The hyperfine ground state of an organic radical with 21 nuclei

A spin 1/2, S₁, has H = Σ A S₁·I (model values, MHz) with 2 × ¹³C (I = 1/2, A = 30), 4 × ¹H (I = 1/2, A = 8), 2 × ¹⁹F (I = 1/2, A = 5), 3 × ¹H (I = 1/2, A = 2), 4 × ¹H (I = 1/2, A = −3) and 6 × ¹⁹F (I = 1/2, A = −12). Bound the lowest energy E₀.

Bounds are rounded outwards (lower ones down, upper ones up), term by term in the sums for δ. Errors come from the printed bounds.

E₀ is at least the sum of the minima of H's parts, and for spins a ≤ b a dot product lies between −a(b+1) and ab. Nucleus by nucleus, E₀ ≥ −2×30×(1/2)×(1/2 + 1) − 4×8×(1/2)×(1/2 + 1) − 2×5×(1/2)×(1/2 + 1) − 3×2×(1/2)×(1/2 + 1) − 4×3×(1/2)×(1/2) − 6×12×(1/2)×(1/2) = −102.

Call the groups' total spins S₂ to S₇. A star of bonds has no sign problem, so by Perron–Frobenius the ground state has each at its largest size, K = 2×1/2 = 1 for S₂, 4×1/2 = 2 for S₃, 2×1/2 = 1 for S₄, 3×1/2 = 3/2 for S₅, 4×1/2 = 2 for S₆ and 6×1/2 = 3 for S₇. Lieb–Mattis gives its total spin, S = |1 + 2 + 1 + 3/2 − 2 − 3 − 1/2| = 0. The collinear state gives E₀ ≤ −(1/2)×(30×1 + 8×2 + 5×1 + 2×3/2 + 3×2 + 12×3) = −48, and group by group E₀ ≥ −30×(1/2)×(1 + 1) − 8×(1/2)×(2 + 1) − 5×(1/2)×(1 + 1) − 2×(1/2)×(3/2 + 1) − 3×(1/2)×2 − 12×(1/2)×3 = −70.5.

Slice the couplings into nested layers, each with one coupling to a sum of spins S(…):
  22 S₁·S₂ ≥ −22×(1/2)×(1 + 1) = −22
  3 S₁·S(2,3) ≥ −3×(1/2)×(3 + 1) = −6
  3 S₁·S(2,3,4) ≥ −3×(1/2)×(4 + 1) = −7.5
  2 S₁·S(2,3,4,5) ≥ −2×(1/2)×(11/2 + 1) = −6.5
  −3 S₁·S₆ ≥ −3×(1/2)×2 = −3
  −12 S₁·S₇ ≥ −12×(1/2)×3 = −18
So E₀ ≥ −63.

The negative couplings give at least −21, and the positive ones can be treated better. For spin 1/2 and A > 0 the ground state has every group up and the central spin down, mixed with single flip-flops. Its energy is −ΣAK/2 − δ, where the secular equation reads δ = Σ A²K/(2ΣAK + 2δ − A). Here 2ΣAK = 108 and A²K = 30²×1 = 900, 8²×2 = 128, 5²×1 = 25, 2²×3/2 = 6. The right side falls with δ, so upper and lower bounds alternate, starting from half the largest A:
  δ ≤ 15 gives δ ≥ 900/108 + 128/130 + 25/133 + 6/136 ≥ 8.333 + 0.984 + 0.187 + 0.044 = 9.548
  δ ≥ 9.548 gives δ ≤ 900/97.096 + 128/119.096 + 25/122.096 + 6/125.096 ≤ 9.27 + 1.08 + 0.21 + 0.05 = 10.61
  δ ≤ 10.61 gives δ ≥ 900/99.22 + 128/121.22 + 25/124.22 + 6/127.22 ≥ 9.07 + 1.055 + 0.201 + 0.047 = 10.373
  δ ≥ 10.373 gives δ ≤ 900/98.746 + 128/120.746 + 25/123.746 + 6/126.746 ≤ 9.115 + 1.061 + 0.203 + 0.048 = 10.427
So E₀ ≥ −21 − (108/4 + 10.427) = −58.427.

From above, couple spins of sizes a and b to c (a ⊗ b → c), step by step. In a coupled state Sᵢ acts as gᵢS(X) (projection theorem), with g = 1 at first. Joining X to Y adds the energy G times the product S(X)·S(Y), where G = Σ A gᵢgⱼ over the bonds between them:
  Align S(1,7) to 7/2: g = 1/7 for spin 1/2 and 6/7 for spin 3, inner bonds −12×1.5 = −18.
  Align S(3,4,5) to 9/2: g = 2/9 for spin 1, 1/3 for spin 3/2 and 4/9 for spin 2.
  S(3,4,5) with S₆, 9/2 ⊗ 2 → 5/2: product (8.75 − 24.75 − 6)/2 = −11, G = 0, energy 0; g scales by (24.75 − 11)/8.75 = 11/7 and −4/7.
  S₂ with S(3,4,5,6), 1 ⊗ 5/2 → 7/2: product (15.75 − 2 − 8.75)/2 = 2.5, G = 0, energy 0; g scales by (2 + 2.5)/15.75 = 2/7 and 5/7.
  S(1,7) with S(2…6), 7/2 ⊗ 7/2 → 0: product (0 − 15.75 − 15.75)/2 = −15.75, G = 30×(1/7)×(2/7) + 8×(1/7)×(220/441) + 5×(1/7)×(110/441) + 2×(1/7)×(55/147) − 3×(−20/49)×(1/7) = 2320/1029, energy −1740/49.
So E₀ ≤ −18 − 1740/49 = −2622/49, with S = 0.

Diagonalizing 1466 states certifies −56.042 ≤ E₀ ≤ −56.041 MHz. Measured from the upper end, and relative to the 8.041 that it gains below the collinear state, the errors are 572% for nuclei, 180% for groups, 87% for layers, 30% for δ and 31% for the coupled state.